16 spin-½ electrons on Haldane's sphere at 2l = 11 with V₀ and V₁ repulsion, total spin 0

N = 16 spin-½ electrons share the 12 orbitals of one Landau level on a sphere, a finite shell with l = 11/2. That is the value 2l = (3/4) N − 1 of the singlet ν = 4/3 state. With n_m the number of pairs of angular momentum 2l − m (spin triplets for odd m, singlets otherwise), and Haldane's pseudopotentials V_m as coefficients,
H = n₀ + 0.5 n₁.
Bound the lowest energy E with total spin S = 0.

Bounds are rounded outwards (lower ones down, upper ones up), and the certificate's constant down. Gaps come from the printed numbers, and the shares of the excess are rounded to sum to 100%.

The 12 numbers n_m ≥ 0 sum to 120, of which S(S + 1)/2 + 3N(N − 2)/8 = 84 are triplets. Spread evenly over the pair states they give 23.98, the mean energy of all 70,785 states with S = S_z = 0. The best S = 0 vector in 11,483 occupation states (2 s) gives E ≤ 20.30. Gaps to the upper bound are given as shares of the 3.68 gained below that mean.

Minimizing ⟨H⟩ over mean n_m, under conditions that every state obeys, bounds E from below. The rank-k density multipole has the square G_k = 16 + 2 Σ R_k(m) n_m ≥ 0, where the 6j symbol in R_k(m) = 12(−1)^m{11/2 11/2 11−m; 11/2 11/2 k} makes it a polynomial in x = (11 − m)(12 − m)/71.5 − 1: R₁ = x, R₂ = (429 x² + 6 x − 143)/280. The spin density gives G′_k = 48 + 2 (Σ_triplet − 3 Σ_singlet) R_k n_m ≥ 0. The eight holes form h_m = n_m − (1/3) w_m ≥ 0 pairs in a channel of w_m states, so n₀ ≥ 23/3, n₁ ≥ 21, n₂ ≥ 19/3 and so on.
The G_k with k ≤ 1 leave the bound at the trivial 0.
With G₁ and G₂ alone, the minimum 8.98 has n₁ ≈ 17.98, n₂ = 36, n₃ ≈ 38.76 and n₁₁ ≈ 27.27, where R₂ ≈ −0.055, −0.403, −0.510, 1.000 and G₁ = G₂ = 0.
With G₁, …, G₃ alone, the minimum 16.15 has n₀ ≈ 16.16, n₂ ≈ 19.84, n₃ ≈ 49.99, n₇ ≈ 20.45 and n₉ ≈ 13.57, where R₃ ≈ 0.363, −0.393, −0.049, 0.176, −0.532 and G₁ = G₂ = G₃ = 0.
With G₁, …, G₆ alone, the minimum 16.18 has n₀ ≈ 16.18, n₂ ≈ 19.82, n₃ ≈ 49.85, n₇ ≈ 21.92, n₉ ≈ 10.10 and n₁₁ ≈ 2.13, where R₆ ≈ 0.025, 0.388, −0.275, −0.087, −0.259, 1.000 and G₁ = G₂ = G₃ = G₆ = 0.
With G₁, …, G₈ alone, the minimum 16.54 has n₀ ≈ 13.38, n₁ ≈ 6.32, n₂ ≈ 22.62, n₃ ≈ 37.54, n₅ ≈ 8.09, n₇ ≈ 19.70 and n₉ ≈ 12.35, where R₈ ≈ 0.001, −0.016, 0.083, −0.241, −0.275, 0.395, −0.510 and G₁ = G₂ = G₃ = G₇ = G₈ = 0.
Each row gives the bound, and the multipole that its minimum violates most (relative to its constant term), both from unrounded n_m.
conditions | E ≥ | gap | worst multipole | time
G_k, k ≤ 1 | 0.00 | 552% | G₂ = −101 | <1 ms
G_k, k ≤ 2 | 8.98 | 308% | G₃ = −86 | <1 ms
G_k, k ≤ 3 | 16.15 | 113% | G′₁ = −118 | 1 ms
G_k, k ≤ 4 | 16.15 | 113% | G′₁ = −118 | 2 ms
G_k, k ≤ 5 | 16.15 | 113% | G′₁ = −118 | 2 ms
G_k, k ≤ 6 | 16.18 | 112% | G′₁ = −119 | 2 ms
G_k, k ≤ 8 | 16.54 | 102% | G′₁ = −105 | 3 ms
G_k, k ≤ 10 | 16.71 | 98% | G′₁ = −107 | 3 ms
G_k, k ≤ 11 | 17.31 | 81% | G′₁ = −62 | 3 ms
all G_k, G′_k | 18.63 | 45% | all ≥ 0 | 5 ms
+ holes | 19.09 | 33% | all ≥ 0 | 7 ms

A rounded certificate for the full linear program subtracts
0.2988 G₁ + 0.2599 G₂ + 0.0941 G₃ + 0.0118 G′₁ + 0.0093 G′₆ + 0.0036 G′₇ + 0.1081 h₄ + 0.0206 h₅ + 0.0715 h₆ + 0.037 h₁₀ + 0.1047 (triplets − 84)
from H, leaving the constant −1.72814 and pair energies ≥ 0.17330. So E ≥ 120·0.17330 − 1.72814 ≥ 19.06. The best trial state's excess of 1.24 over that sits, by unrounded values, in G₃ (23%), G₂ (20%), h₄ (18%), G′₁ (14%), h₅ (7%) and G′₆ (7%), with the other 11% in smaller terms. The unrounded certificate, which isn't printed, proves the stronger 19.09.

For cubic O, O†O + OO† has no three-body part, so it constrains the n_m too. Its positivity for O = a†a†a† (T1: 28 blocks up to 4×4, 60 ms) leaves the bound as it is. Adding O = a†a†a (T2: 33 blocks up to 12×12, 0.1 s) gives 20.04 (gap 7.1%). In all, 20.04 ≤ E ≤ 20.30, with the lower bound from the run with T2, whose own certificate isn't printed.

The mean n_m for m ≤ 9 at each optimum, and the structure factor from all the unrounded n_m (uncertified):
m | x | spread evenly | linear program | + T1, T2 | best trial
0 | 0.85 | 10.62 | 8.10 | 7.95 | 7.82
1 | 0.54 | 26.73 | 21.98 | 24.20 | 24.95
2 | 0.26 | 8.77 | 15.12 | 13.00 | 12.63
3 | 0.01 | 21.64 | 25.34 | 22.22 | 21.09
4 | −0.22 | 6.92 | 5.00 | 6.65 | 7.02
5 | −0.41 | 16.55 | 13.00 | 16.40 | 17.15
6 | −0.58 | 5.08 | 3.67 | 4.24 | 4.48
7 | −0.72 | 11.45 | 16.22 | 12.96 | 12.57
8 | −0.83 | 3.23 | 3.11 | 2.95 | 2.84
9 | −0.92 | 6.36 | 5.94 | 6.99 | 6.90
G_k/16 for k = 1, …, 11, linear program: 0, 0, 0, 0.62, 1.39, 0.53, 0.09, 0.70, 0.33, 0.16, 0.23.
+ T1, T2: 0.00, 0.04, 0.15, 0.50, 0.78, 0.55, 0.50, 0.46, 0.39, 0.26, 0.28.
Best trial: 0.00, 0.06, 0.19, 0.42, 0.62, 0.61, 0.55, 0.48, 0.38, 0.29, 0.27.

The same conditions, spin by spin:
S | E ≥ | E ≤
0 | 20.04 | 20.30
1 | 20.12 | 20.56
2 | 20.27 | 20.88
3 | 20.53 | 21.18
4 | 21.14 | 21.67
The ground state must have S = 0, 1 or 2. A Zeeman term −B S_z forces S = 4 when B > 1.14, and can't when 0 ≤ B < 0.21.